Bottom of the lowest band, from local energies, in a centred rectangular lattice with plane group cm

A particle in the infinite continuum has H = −∇² + V, where

V = −3 C₁ + 0.8 C₂ + 1.5 C₃
C₁ = cos x sin y
C₂ = cos 2y
C₃ = sin 2y

The coordinates are the phases bᵢ·r of the conventional cell's reciprocal basis, so ∇² = ∂x² + 0.75∂y², with energies in units of ħ²b₁²/2m. Reciprocal vectors G = (h, j) have integer entries with h + j even, and |G|² = h² + 0.75j². Bound the least energy E₀, which is measured from V's mean.

Bounds are rounded outwards (lower ones down, upper ones up). Percentages come from the printed numbers.

Term by term V ≥ −(3×1 + 0.8×1 + 1.5×1) = −5.3, and subdividing the cell proves V ≥ v = −4.4. To improve on E₀ ≥ −4.4, write H = (∇ + ∇S)†·(∇ + ∇S) + ε, with S real and periodic. Here ε = V + ∇²S − |∇S|² is the local energy of exp(−S). The first term is nonnegative and annihilates exp(−S), so min ε ≤ E₀ ≤ max ε (Barta).

Build S from C₁, C₂ and C₃. Each symmetrized wave C below has −∇²C = tC, so its coefficient in ∇Cᵢ·∇Cⱼ is that in CᵢCⱼ times (tᵢ + tⱼ − t)/2.

wave | t | size at most
C₁ | 1.75 | 1
C₂ | 3 | 1
C₃ | 3 | 1
C₄ = cos x cos y | 1.75 | 1
C₅ = cos 2x | 4 | 1
C₆ = cos 2x cos 2y | 7 | 1
C₇ = cos x cos 3y | 7.75 | 1
C₈ = cos x sin 3y | 7.75 | 1
C₉ = cos 4y | 12 | 1
C₁₀ = sin 4y | 12 | 1

C₁² = 1/4 − (1/4) C₂ + (1/4) C₅ − (1/4) C₆, so |∇C₁|² = 7/16 − (1/16) C₂ − (1/16) C₅ + (7/16) C₆
C₁C₂ = −(1/2) C₁ + (1/2) C₈, so ∇C₁·∇C₂ = −(3/4) C₁ − (3/4) C₈
C₁C₃ = (1/2) C₄ − (1/2) C₇, so ∇C₁·∇C₃ = (3/4) C₄ + (3/4) C₇
C₂² = 1/2 + (1/2) C₉, so |∇C₂|² = 3/2 − (3/2) C₉
C₂C₃ = (1/2) C₁₀, so ∇C₂·∇C₃ = −(3/2) C₁₀
C₃² = 1/2 − (1/2) C₉, so |∇C₃|² = 3/2 + (3/2) C₉

For S = s₁C₁ + s₂C₂ + s₃C₃, ε has mean −0.4375 s₁² − 1.5 s₂² − 1.5 s₃², and its terms include C₁ times −3 − 1.75 s₁ + 1.5 s₁s₂, C₂ times 0.8 − 3 s₂ + 0.0625 s₁² and C₃ times 1.5 − 3 s₃.

The coefficients −12/7, 4/15 and 0.5 would make ∇²S cancel V. Tuned for a term-by-term estimate, S = 0.26 C₂ + 0.37 C₃ gives
ε = −0.30675 − 3 C₁ + 0.02 C₂ + 0.39 C₃ − 0.10395 C₉ + 0.2886 C₁₀.
The waves add up to at most 3.803 in size, so E₀ ≥ −4.11.

Tuned for the true minimum, S = −0.95 C₁ + 0.094 C₂ + 0.29 C₃ gives
ε = −0.53424775 − 1.47145 C₁ + 0.57440625 C₂ + 0.63 C₃ + 0.41325 C₄ + 0.05640625 C₅ − 0.39484375 C₆ + 0.41325 C₇ − 0.13395 C₈ − 0.112896 C₉ + 0.08178 C₁₀.
At (0, π/2), ε ≈ −2.11, and subdivision proves −2.19 ≤ ε ≤ 1.5 everywhere.

Since min ε is concave in S, it can be maximized numerically, and then proved by subdivision. The listed waves join S in order of their terms' sizes in the last ε above. The shortfall is measured from the upper end of −1.6868 ≤ E₀ ≤ −1.6867, which Ritz's method and a Schur complement give in 482 fully symmetric functions (the ground state is positive, so it has that symmetry).

waves in S | rounded coefficients of C₁, C₂, C₃ | E₀ ≥ | relative shortfall | time
C₁, C₂ and C₃ | −0.95, 0.094, 0.29 | −2.183 | 29% | 41 ms
+ C₄, C₇ | −1.0, 0.21, 0.33 | −1.940 | 15% | 34 ms
+ C₆, C₈, C₉ | −1.1, 0.26, 0.38 | −1.843 | 9.3% | 51 ms
+ C₅, C₁₀ | −1.3, 0.21, 0.32 | −1.814 | 7.5% | 83 ms
+ 10 more from the previous row's ε | −1.4, 0.24, 0.38 | −1.743 | 3.3% | 0.2 s
+ 20 more from the previous row's ε | −1.5, 0.24, 0.46 | −1.712 | 1.5% | 1.1 s

Add one wave to C₁, C₂ and C₃ and optimize again, for six of the seven others. C₄ with a rounded coefficient of 0.23 gives E₀ ≥ −2.034 (removing 30% of the shortfall), C₆ with −0.063 gives −2.000 (37%), C₇ with 0.066 gives −2.093 (18%), C₉ with −0.019 gives −2.126 (11%) and C₁₀ with 0.013 gives −2.145 (7.7%). C₈ removes little or nothing.

Second-order perturbation theory gives −3²×(1/4)/1.75 − 0.8²×(1/2)/3 − 1.5²×(1/2)/3 ≈ −1.767, which is provably too low, by about 4.8% of |E₀|.